Sturmian bounds for H₉⁸⁺ as a heptagonal bipyramid

Nuclei 1–7 (charge 1) are at height z = 0, 2.3 from the z axis, at azimuths 0°, 360/7°, …, 2160/7°; nucleus 8 (charge 1) is at (0,0,2.4); nucleus 9 (charge 1) is at (0,0,−2.4). They are held fixed. An electron in ℝ³, at distances r₁, …, r₉ from them, has H = −½Δ − 1/r₁ − … − 1/r₉ in atomic units. We enclose its ground energy E.

Bounds are rounded outwards (lower ones down, upper ones up), and the ratios Mv/v up for E's lower bound and down for its upper one. Gaps and percentages of −E come from the printed bounds.

The point group D₇h makes the sites within {1–7} and {8,9} equivalent. The table gives the distances Rᵢⱼ, the potential of the other charges Zⱼ, and ⟨H⟩ (rounded up) in each nucleus's own 1s orbital. Distances, overlaps and matrices are shown rounded, but used unrounded.
site | to 1–7 | to 8,9 | Σ Zⱼ/Rᵢⱼ | 1s energy
1 | 1.996 (×2), 3.60 (×2), 4.48 (×2) | 3.32 (×2) | 2.61 | −3.04
8 | 3.32 (×7) | 4.8 | 2.31 | −2.80
Site 1 gives E ≤ −3.04, and merging all 9 units of charge gives E ≥ −40.5.

In the inner product of −½Δ + k²/2, k/rᵢ = Σₙ Pᵢₙ/n, where Pᵢₙ projects on the n² Sturmians of shell n about site i (hydrogen orbitals, all with exponent k). So H ≥ −k²/2 exactly when K = Σ ZᵢPᵢₙ/n is at most k (Birman–Schwinger). Past shell N, replacing 1/n by 1/(N+1) raises K and gives a lower bound on E, while replacing it by 0 gives an upper bound. As Σₙ Pᵢₙ = 1, either leaves a finite matrix.

For N = 1, K ≤ 4.5 + ½Σ ZᵢPᵢ₁, and that sum's nonzero eigenvalues are those of Mᵢⱼ = S(Rᵢⱼ)Zⱼ, with the overlap S(R) = (1+kR)e^(−kR). For a positive v, the top one lies between the least and greatest (Mv)ᵢ/vᵢ (Collatz–Wielandt). At k = 5.1, S(1.996) = 0.00042 and the rest are under 0.0005. With v = 1 the greatest ratio is 1.001. So K ≤ 4.5 + 1.001/2 ≤ 5.1, and E ≥ −13.005.
For the upper bound, K ≥ Σ ZᵢPᵢ₁. At k = 1.5, S(1.996) = 0.200, S(3.32) = 0.041, S(3.60) = 0.029, S(4.48) = 0.0093 and S(4.8) = 0.0061. Here are M, with its columns summed over equivalent sites, and a v:
M | 1–7 | 8,9 | v | Mv/v
1 | 1.477 | 0.082 | 2 | 1.517
8 | 0.286 | 1.006 | 1 | 1.578
So K reaches 1.517 ≥ 1.5, and E ≤ −1.125.

For N = 2, K ≤ 3 + Σ Zᵢ(2Pᵢ₁/3 + Pᵢ₂/6). The ground state is positive, hence symmetric, which leaves 6 functions: the 1s, the 2s and the 2p that points away from the centroid, each summed over equivalent sites and divided by the root of their number. With w = kR, overlaps along a bond are e^(−w) times −2w²/3 (1s, 2s), 1+w−2w²/3+w³/3 (2s, 2s), 2w(1+w)/3 (1s, facing 2p), w(1+w−w²)/3 (2s, facing 2p), 1+w−w³/3 (parallel 2pσ) and 1+w+w²/3 (2pπ). At k = 3.7, let G be the Gram matrix, and d be 3.7 − 3 divided by 2Zᵢ/3 or Zᵢ/6. Then G ≤ diag(d) proves K ≤ k.
G | 1s on 1–7 | 2s on 1–7 | 2p on 1–7 | 1s on 8,9 | 2s on 8,9 | 2p on 8,9 | d
1s on 1–7 | 1.010 | −0.046 | −0.023 | 0.0002 | −0.002 | −0.001 | 1.05
2s on 1–7 | −0.046 | 1.134 | 0.063 | −0.002 | 0.009 | 0.007 | 4.2
2p on 1–7 | −0.023 | 0.063 | 1.058 | −0.001 | 0.007 | 0.006 | 4.2
1s on 8,9 | 0.0002 | −0.002 | −0.001 | 1.000 | −4×10⁻⁶ | −4×10⁻⁶ | 1.05
2s on 8,9 | −0.002 | 0.009 | 0.007 | −4×10⁻⁶ | 1.000 | 3×10⁻⁵ | 4.2
2p on 8,9 | −0.001 | 0.007 | 0.006 | −4×10⁻⁶ | 3×10⁻⁵ | 1.000 | 4.2
diag(d) − G has the positive pivots 0.0395, 3.01, 3.13, 0.0500, 3.20 and 3.20, so E ≥ −6.845.

More shells, with k tuned, give these bounds in interval arithmetic. Only functions invariant under D₇h are needed, as the ground state is positive.
N | functions | tail 9/(N+1) | lower | upper | gap/(−E) | time
1 | 2 | 9/2 | −12.6 | −1.1 | 326% | 20 ms
2 | 6 | 3 | −6.76 | −1.69 | 144% | 20 ms
3 | 13 | 9/4 | −4.65 | −2.32 | 66% | 20 ms
4 | 23 | 9/5 | −3.86 | −2.89 | 27% | 10 ms
6 | 55 | 9/7 | −3.57 | −3.44 | 3.7% | 20 ms
8 | 107 | 1 | −3.545 | −3.511 | 0.96% | 30 ms
12 | 296 | 9/13 | −3.5358 | −3.5272 | 0.24% | 0.1 s
16 | 628 | 9/17 | −3.5340 | −3.5303 | 0.10% | 0.4 s
20 | 1147 | 3/7 | −3.5334 | −3.5315 | 0.054% | 1.6 s
From N = 12 to 20 the gap falls like N^−3.0. The upper bound passes site 1's −3.04 by N = 6. An uncertified Ritz calculation in 423 Gaussians gives −3.5326.

A cut only misprices the weight beyond it. Here, uncertified, are the N = 20 trial state's weights ⟨Pᵢₙ⟩ in percent, the Gaussians' ⟨1/rᵢ⟩ = −∂E/∂Zᵢ, and the same derivative of the N = 2 lower bound.
site | n=1 | 2 | 3 | 4 | 5 | 6 | 7 | n>7 | ⟨1/rᵢ⟩ | at N=2
1 | 6.0 | 11.7 | 18.8 | 22.5 | 19.0 | 12.1 | 5.5 | 4.4 | 0.459 | 1.56
8 | 1.5 | 4.9 | 14.7 | 28.7 | 30.7 | 14.6 | 2.1 | 2.8 | 0.374 | 1.21
So ⟨−½Δ⟩ ≈ −3.533 + 7×0.459 + 2×0.374 ≈ 0.43. Cutting only some sites from 16 shells to 2 drops the lower bound from −3.534 to −5.804 for {1–7} (64% of −E) and −3.903 for {8,9} (10%).

Changing the charge of {8,9}, at N = 16:
charge | E
0.25 | [−2.9955, −2.9913]
0.5 | [−3.1712, −3.1672]
0.75 | [−3.3502, −3.3464]
1 | [−3.5340, −3.5303]
1.25 | [−3.7258, −3.7219]
1.5 | [−3.9363, −3.9299]
E is concave in it, with slope −2⟨1/r₈⟩. So the chords from 1 to 0.75 and 1.25 prove 0.36 ≤ ⟨1/r₈⟩ ≤ 0.391.